Spin-polarized electrons in a Landau level at ν = 3/7 with V₁, V₃, V₅ and V₇ repulsion: bounds in the thermodynamic limit

Spin-polarized electrons are restricted to a Landau level of the infinite plane, at filling ν = 3/7. Pairs of relative angular momentum m have the energies V₁ = 1, V₃ = 1, V₅ = 1 and V₇ = 1, and the others none. The magnetic length is 1. Bound e, the least energy per particle of a translation-invariant state.

Bounds are rounded outwards (lower ones down, upper ones up). Gaps come from the printed numbers.

Uniform Hartree–Fock has e₀ = 2ν Σ V_m = 24/7. Fourier components b_G of the local filling add Σ b_G² U(G)/(2ν), where U = 4 Σ V_m L_m(G²) exp(−G²/2) = (16 − 64 G² + 68 G⁴ − (92/3) G⁶ + (20/3) G⁸ − (11/15) G¹⁰ + (7/180) G¹² − (1/1260) G¹⁴) exp(−G²/2). These periodic states (the crystals are triangular), averaged over translations, bound e from above. Each shows its first shells with |b_G| > 0.002, with U at the unrounded G, and r collects the other shells and the rounding.
Stripes of wave number 0.9, G ≈ 0.90, 1.80, 2.70: e₀ + (7/6)·[2·0.310²·(−3.267) + 2·0.069²·(−1.132) + 2·0.083²·(−0.499) + r] ≤ 2.658, with r ≈ −0.015.
Electron crystal, G ≈ 1.76, 3.05, 3.53: e₀ + (7/6)·[6·0.196²·(−0.957) + 6·0.046²·(−1.219) + 6·0.013²·(−1.145) + r] ≤ 3.152, with r ≈ −0.00068.
Two-electron bubbles, G ≈ 1.25, 2.16, 2.49: e₀ + (7/6)·[6·0.178²·(−0.717) + 6·0.022²·(−1.578) + 6·0.051²·(−0.606) + r] ≤ 3.198, with r ≈ −0.0473.
Three-electron bubbles, G ≈ 1.02, 1.76, 2.04: e₀ + (7/6)·[6·0.174²·(−2.719) + 6·0.030²·(−0.957) + 6·0.054²·(−1.726) + r] ≤ 2.770, with r ≈ −0.036.

The pair projector on m has the Fourier transform 4π L_m(q²) exp(−q²/2), with Laguerre's L_m. A positive-definite interaction costs at least its Hartree energy less its self-energy, which for that projector is ν − (−1)^m per particle. Pairs with even m don't occur, so their energies can be changed freely, and the others can be lowered. So use any pair energies w_m with w_m ≤ V_m for odd m and P(x) = Σ w_m L_m(x) ≥ 0 for x = q² ≥ 0. Then e ≥ −(4/7) Σ_even w_m + (10/7) Σ_odd w_m.
With w₀, …, w₄ = 1.87, 1, 0.75, 0.4, 0.2, Σ w_m L_m(x) = 4.22 − 4.5 x + 3.15 x²/2! − 1.2 x³/3! + 0.2 x⁴/4!. An exact root count shows P ≥ 0, with local minima of 0.0013 at q ≈ 1.53 and 0.0013 at q ≈ 3.11. So e ≥ (−4/7)·2.82 + (10/7)·1.4 ≥ 0.388.
With w₀, …, w₈ = 2.499, 1, 1.152, 1, 1.04, 0.912, 0.746, 0.435, 0.204, Σ w_m L_m(x) = 8.988 − 24.177 x + 45.549 x²/2! − 55.849 x³/3! + 46.295 x⁴/4! − 25.947 x⁵/5! + 9.503 x⁶/6! − 2.067 x⁷/7! + 0.204 x⁸/8!. An exact root count shows P ≥ 0, with local minima of 0.0015 at q ≈ 0.99, 0.0046 at q ≈ 2.24, 0.081 at q ≈ 3.47 and 21 at q ≈ 4.73. So e ≥ (−4/7)·5.641 + (10/7)·3.347 ≥ 1.558.

The table gives the best such bound, with w_m to six places, as more m are used, so its rows are separate certificates that can beat the more coarsely rounded working above. It also describes the dual optimum (uncertified): the rings where P = 0, which carry all its structure factor, and its pairs per particle in each channel, which would be 6/7 without correlations.
m ≤ | e ≥ | gap | first rings, q | pairs, m = 1, 3, … | time
0 | 0.000 | 345% | – | – | 6 ms
2 | 0.000 | 345% | – | – | 60 ms
4 | 0.389 | 294% | 1.53, 3.11 | 0.39, 0 | 0.3 s
6 | 0.948 | 222% | 1.16, 2.65, 3.99 | 0.82, 0.13, 0 | 0.2 s
8 | 1.561 | 142% | 0.99, 2.23, 3.47 | 0.84, 0.72, 0, 0 | 0.5 s
12 | 1.576 | 140% | 1.00, 2.22, 3.46 | 0.80, 0.77, 0, 0 | 0.4 s
20 | 1.587 | 139% | 1.00, 2.21, 3.44 | 0.79, 0.80, 0, 0 | 0.4 s
32 | 1.605 | 137% | 0.98, 2.21, 3.39 | 0.83, 0.78, 0, 0 | 1 s
So 1.605 ≤ e ≤ 2.658, with the lower bound from the row m ≤ 32, whose own certificate isn't printed. Gaps are shares of e₀ − 2.658 ≈ 0.771, and include the trial state's error.

Other fillings, with m ≤ 20:
ν | e ≥ | e ≤ | best state tried
1/6 | 0.000 | 0.521 | two-electron bubbles
1/4 | 0.284 | 1.039 | two-electron bubbles
1/3 | 0.799 | 1.751 | three-electron bubbles
2/5 | 1.341 | 2.403 | stripes of wave number 0.9
1/2 | 2.254 | 3.317 | stripes of wave number 0.9